An angle-dependent inverse-square term in two dimensions

(a) In polar coordinates in two dimensions, let K = −∇² + r² + V(θ)/r² with V = (1/4) cos θ − (1/4) cos 2θ (ħ²/2m = 1). Decide whether K is bounded below among states odd in θ, and if so enclose its lowest energy E₀ there.
(b) As in (a), with V = (1/4) cos θ − cos 2θ.
(c) As in (a), with V = (1/4) cos θ − 2 cos 2θ.

Bounds are rounded outwards (lower ones down, upper ones up). Gaps and percentages come from the rounded numbers as printed.

(a) Let Λ be the lowest level among states odd in θ of the angular operator H = −d²/dθ² + V. The radial problem has Λ/r², so by Hardy's inequality K is bounded below in this sector if Λ > 0, and not if Λ < 0. Writing ψ = f(θ) sin θ turns H into −Δ + V on f, where Δf = f″ + 2f′ cot θ, with weight sin²θ, and V gains the constant 1. With c = cos θ ∈ [−1, 1] and the constant 1 included, V = −c²/2 + c/4 + 5/4.

For real W(θ), integrating ‖f′ + Wf‖² by parts gives H = A†A + U, with A = d/dθ + W and U = V + div W − W², where div W = W′ + 2W cot θ. As A†A ≥ 0, Λ ≥ inf U, and a number lies under U if the difference can be written with no negative term. With W = ac sin θ, U = a²c⁴ + (−a² + 4a − 1/2)c² + c/4 + 5/4 − a, and inf U is largest near a = 0.189. For W = (c/6) sin θ,
  div W = 2c²/3 − 1/6 and W² = c²/36 − c⁴/36
  U = c⁴/36 + 5c²/36 + c/4 + 13/12
  U − 49/50 = c⁴/36 + 5c²/36 + c/4 + 31/300 = (1/36)(c² − 1/2)² + (1/6)(c + 3/4)² + 19/7200 ≥ 0
so Λ ≥ 49/50 = 0.98.

Take f = 1 − c/8, so that f′ = (1/8) sin θ. Averaging over the normalized measure, ⟨cⁿ⁺²⟩/⟨cⁿ⟩ = (n + 1)/(n + 4) and odd moments vanish, so ⟨c²⟩ = 1/4 and ⟨c⁴⟩ = 1/8. Then
  norm = ⟨c²/64 − c/4 + 1⟩ = 1/256 + 1 = 257/256
  kinetic = ⟨−c²/64 + 1/64⟩ = −1/256 + 1/64 = 3/256
  potential = ⟨−c⁴/128 + 33c³/256 − 139c²/256 − c/16 + 5/4⟩ = −1/1024 − 139/1024 + 5/4 = 285/256
and Λ ≤ (3/256 + 285/256)/(257/256) = 288/257 < 1.1207.

So K is bounded below in this sector. Its Friedrichs extension has E₀ = 2(1 + √Λ), which increases with Λ: E₀ ≥ 2(1 + √(49/50)) = 2 + 7√2/5 > 3.9798 and E₀ ≤ 2(1 + √(288/257)) = 2 + 24√514/257 < 4.1172.

So 3.9798 ≤ E₀ ≤ 4.1172, a gap of 3.3% of E₀ itself. Numerically (uncertified) E₀ ≈ 4.11416. On the same scale the lower bound misses it by 3.3%, and the upper by 0.074%.

(b) With c = cos θ ∈ [−1, 1] and the constant 1 included, V = −2c² + c/4 + 2.

With W = (bc + a) sin θ, U = b²c⁴ + 2abc³ + (a² − b² + 4b − 2)c² + (−2ab + 3a + 1/4)c − a² − b + 2, and inf U is largest near a = −0.109 and b = 0.523. For W = (21c/40 − 17/160) sin θ,
  div W = 21c²/10 − 51c/160 − 21/40 and W² = −441c⁴/1600 + 357c³/3200 + 6767c²/25600 − 357c/3200 + 289/25600
  U = 441c⁴/1600 − 357c³/3200 − 4207c²/25600 + 137c/3200 + 37471/25600
  U − 143/100 = (441/1600)(c² − 17c/84 − 1/3)² + (13/1600)(c + 9/26)² + 703/332800 ≥ 0
so Λ ≥ 143/100 = 1.43.

Take f = 1 − c/8 + c²/4, so that f′ = (1/8 − c/2) sin θ. Averaging over the normalized measure, ⟨cⁿ⁺²⟩/⟨cⁿ⟩ = (n + 1)/(n + 4) and odd moments vanish, so ⟨c²⟩ = 1/4, ⟨c⁴⟩ = 1/8 and ⟨c⁶⟩ = 5/64. Then
  norm = ⟨c⁴/16 − c³/16 + 33c²/64 − c/4 + 1⟩ = 1/128 + 33/256 + 1 = 291/256
  kinetic = ⟨−c⁴/4 + c³/8 + 15c²/64 − c/8 + 1/64⟩ = −1/32 + 15/256 + 1/64 = 11/256
  potential = ⟨−c⁶/8 + 9c⁵/64 − 59c⁴/64 + 129c³/256 − 33c²/32 − c/4 + 2⟩ = −5/512 − 59/512 − 33/128 + 2 = 207/128
and Λ ≤ (11/256 + 207/128)/(291/256) = 425/291 < 1.46049.

So K is bounded below in this sector. Its Friedrichs extension has E₀ = 2(1 + √Λ), which increases with Λ: E₀ ≥ 2(1 + √(143/100)) = 2 + √143/5 > 4.39165 and E₀ ≤ 2(1 + √(425/291)) = 2 + 10√4947/291 < 4.41701.

So 4.39165 ≤ E₀ ≤ 4.41701, a gap of 0.57% of E₀ itself. Numerically (uncertified) E₀ ≈ 4.416372. On the same scale the lower bound misses it by 0.56%, and the upper by 0.014%.

(c) With c = cos θ ∈ [−1, 1] and the constant 1 included, V = −4c² + c/4 + 3.

With W = (bc + a) sin θ, U = b²c⁴ + 2abc³ + (a² − b² + 4b − 4)c² + (−2ab + 3a + 1/4)c − a² − b + 3, and inf U is largest near a = −0.143 and b = 1.05. For W = (c − 1/8) sin θ,
  div W = 4c² − 3c/8 − 1 and W² = −c⁴ + c³/4 + 63c²/64 − c/4 + 1/64
  U = c⁴ − c³/4 − 63c²/64 + c/8 + 127/64
  U − 26/15 = c⁴ − c³/4 − 63c²/64 + c/8 + 241/960 = (c² − c/8 − 1/2)² + 1/960 ≥ 0
so Λ ≥ 26/15 > 1.7333.

Take f = 1 − c/6 + 2c²/3, so that f′ = (1/6 − 4c/3) sin θ. Averaging over the normalized measure, ⟨cⁿ⁺²⟩/⟨cⁿ⟩ = (n + 1)/(n + 4) and odd moments vanish, so ⟨c²⟩ = 1/4, ⟨c⁴⟩ = 1/8 and ⟨c⁶⟩ = 5/64. Then
  norm = ⟨4c⁴/9 − 2c³/9 + 49c²/36 − c/3 + 1⟩ = 1/18 + 49/144 + 1 = 67/48
  kinetic = ⟨−16c⁴/9 + 4c³/9 + 7c²/4 − 4c/9 + 1/36⟩ = −2/9 + 7/16 + 1/36 = 35/144
  potential = ⟨−16c⁶/9 + c⁵ − 25c⁴/6 + 145c³/144 − 3c/4 + 3⟩ = −5/36 − 25/48 + 3 = 337/144
and Λ ≤ (35/144 + 337/144)/(67/48) = 124/67 < 1.8508.

So K is bounded below in this sector. Its Friedrichs extension has E₀ = 2(1 + √Λ), which increases with Λ: E₀ ≥ 2(1 + √(26/15)) = 2 + 2√390/15 > 4.6331 and E₀ ≤ 2(1 + √(124/67)) = 2 + 4√2077/67 < 4.7209.

So 4.6331 ≤ E₀ ≤ 4.7209, a gap of 1.9% of E₀ itself. Numerically (uncertified) E₀ ≈ 4.71979. On the same scale the lower bound misses it by 1.8%, and the upper by 0.024%.